Three qubits on a chain with YY coupling, and one mode with bond coupling

With Pauli matrices X, Y, Z and an untruncated oscillator a, in units of a's quantum,
H = Z₁ + Z₂ + Z₃ + Y₁Y₂ + Y₂Y₃ + a†a + 0.6(Y₁Y₂ − Y₂Y₃)(a + a†).
Bound the ground energy E from below, by sums of squares and by constraints on the ground state's moments.

Bounds are rounded outwards (lower ones down, upper ones up). Gaps and percentages come from the printed numbers, unless stated otherwise.

H is real and commutes with Z₁Z₂Z₃ and the relabelling (3 → 1, 1 → 3, a → −a). A Ritz state with up to 10 quanta gives E ≤ −3.6087514, which is S ≈ 0.115 below the uncoupled level at −3.494. Dropping the square A†A with A = 0.6(Y₁Y₂ − Y₂Y₃) + a leaves −0.72 + Z₁ + Z₂ + Z₃ + Y₁Y₂ + Y₂Y₃ + 0.72Y₁Y₃, so E ≥ −4.1366, a gap of 4.6 S.

Any other squares A†A may be dropped too, if what remains acts on the qubits alone. Letting A combine a, a† and qubit operators of the same symmetry gives −3.60959, closing 99.8% of that gap. No single further pair of terms, a symmetrized Pauli operator times a lowering and a raising operator, gains much.

Pruned and rounded, such a certificate is H = R + Σ Qᵢⱼvᵢ†vⱼ, with Q positive semidefinite and given by its lower triangle:
v = (i(X₁Y₂ − Y₂X₃), Y₁Y₂ − Y₂Y₃, Z₁Z₂ − Z₂Z₃, i(Y₁X₂Z₃ − Z₁X₂Y₃), a, a†),
Q = [0.118; 0.249, 0.572; −0.065, −0.109, 0.057; −0.117, −0.249, 0.065, 0.118; 0.103, 0.402, 0.071, −0.103, 0.899; 0.103, 0.198, −0.071, −0.103, 0, 0.101].
Expanding reproduces H's terms with oscillators, here up to adjoints and relabelling:
Y₁Y₂a: 0.402 + 0.198 = 0.6
a†a: 0.899 + 0.101 = 1
iX₁Y₂a: −0.103 + 0.103 = 0
Z₁Z₂a: 0.071 − 0.071 = 0
iY₁X₂Z₃a: 0.103 − 0.103 = 0
What remains is R = −1.831 + 0.502(Z₁ + Z₃) + Z₂ − 0.218(X₁X₂ + X₂X₃) + 0.87(Y₁Y₂ + Y₂Y₃) + 0.498(Z₁Z₂ + Z₂Z₃) + 0.472X₁X₃ + 1.144Y₁Y₃ + 0.114Z₁Z₃ − 0.13(X₁X₂Z₃ + Z₁X₂X₃) + 0.468(Y₁Z₂Y₃ + Z₁Z₂Z₃), whose lowest eigenvalue gives E ≥ −3.625. This short version closes 97% of the first gap.

Allowing every A that is linear in the oscillator is the same as minimizing ⟨H⟩ over moments of degree 2 with all ⟨A†A⟩ ≥ 0, and gives −3.608810. An eigenstate also has ⟨[H, O]⟩ = 0, which that optimum violates. Of the most violated cases, these four gain most, with shares from unrounded bounds:
[H, Y₁Y₃a²] = 1.2(Y₁Y₂a − Y₂Y₃a) − 2i(X₁Y₃a² + Y₁X₃a²) − 2Y₁Y₃a² has the mean 0.0031. Imposed alone, it closes 1.5% of what is left.
[H, X₁Z₂X₃a²] = 1.2(X₁X₂Z₃a − Z₁X₂X₃a) − 2X₁Z₂X₃a² + 2i(X₁Z₂Y₃a² + Y₁Z₂X₃a²) has the mean 0.0031. Imposed alone, it closes 1.5% of what is left.
[H, Y₁Y₂a²] = −1.2a + 1.2Y₁Y₃a − 2i(X₁Y₂a² + Y₁X₂a²) − 2Y₁Y₂a² has the mean −0.0012. Imposed alone, it closes under 1% of what is left.
[H, X₁X₂Z₃a²] = 1.2(X₁Z₂X₃a + Z₁Z₂Z₃a) − 2X₁X₂Z₃a² + 2i(X₁Y₂Z₃a² + Y₁X₂Z₃a²) has the mean −0.0012. Imposed alone, it closes under 1% of what is left.
A ground state has ⟨O†[H, O]⟩ ≥ 0 as well, since O cannot lower its energy. One case limits the fourth moment:
O = a²: ⟨1.2(Y₁Y₂a†²a − Y₂Y₃a†²a) + 2a†²a²⟩ ≤ 0.

In the table O runs over the products whose commutator fits the degree, and ⟨Oᵢ†[H, Oⱼ]⟩ is a positive matrix. A row keeps the bound from a subset of its constraints if that came out higher.
constraints | moments | lower bound | gap/S | time
degree 2: squares | 59 | −3.608810 | 5.1e-4 | 20 ms
and [H, O] | 59 | −3.608771 | 1.7e-4 | 20 ms
and O†[H, O] | 59 | −3.608771* | 1.7e-4 | 0.2 s
degree 4: squares alone | 137 | −3.608810 | 5.1e-4 | 0.1 s
and O†[H, O] for O = a² | 137 | −3.608763 | 1.0e-4 | 0.1 s
and [H, O] | 137 | −3.6087552 | 3.3e-5 | 0.1 s
and O†[H, O] | 137 | −3.6087552* | 3.3e-5 | 2 s
*Proved, but the solver was too inaccurate to tell whether these constraints give more.
Squares of degree 4 alone gain nothing, as their quartic terms cannot cancel. The solver's residuals are bounded with the ground state's ‖aᵏψ‖ ≤ 1.2ᵏ, which follows from taking those powers for O. Maximizing ⟨H⟩ under the last row's constraints gives E ≤ −3.6087457 with no trial state.

With ⟨H⟩ held below the Ritz bound, the sixth row encloses these moments of the equal mixture of ground states:
moment | first row's optimum (uncertified) | proved
⟨Z₁⟩ | −0.870 | [−0.8701, −0.8700]
⟨Z₂⟩ | −0.761 | [−0.7611, −0.7610]
⟨Y₁Y₂⟩ | −0.431 | [−0.4309, −0.4308]
⟨Y₁Y₂a⟩ | −0.124 | [−0.1234, −0.1233]
⟨a²⟩ | 0.148 | [0.1480, 0.1481]
⟨a†a⟩ | 0.050 | [0.0500, 0.0501]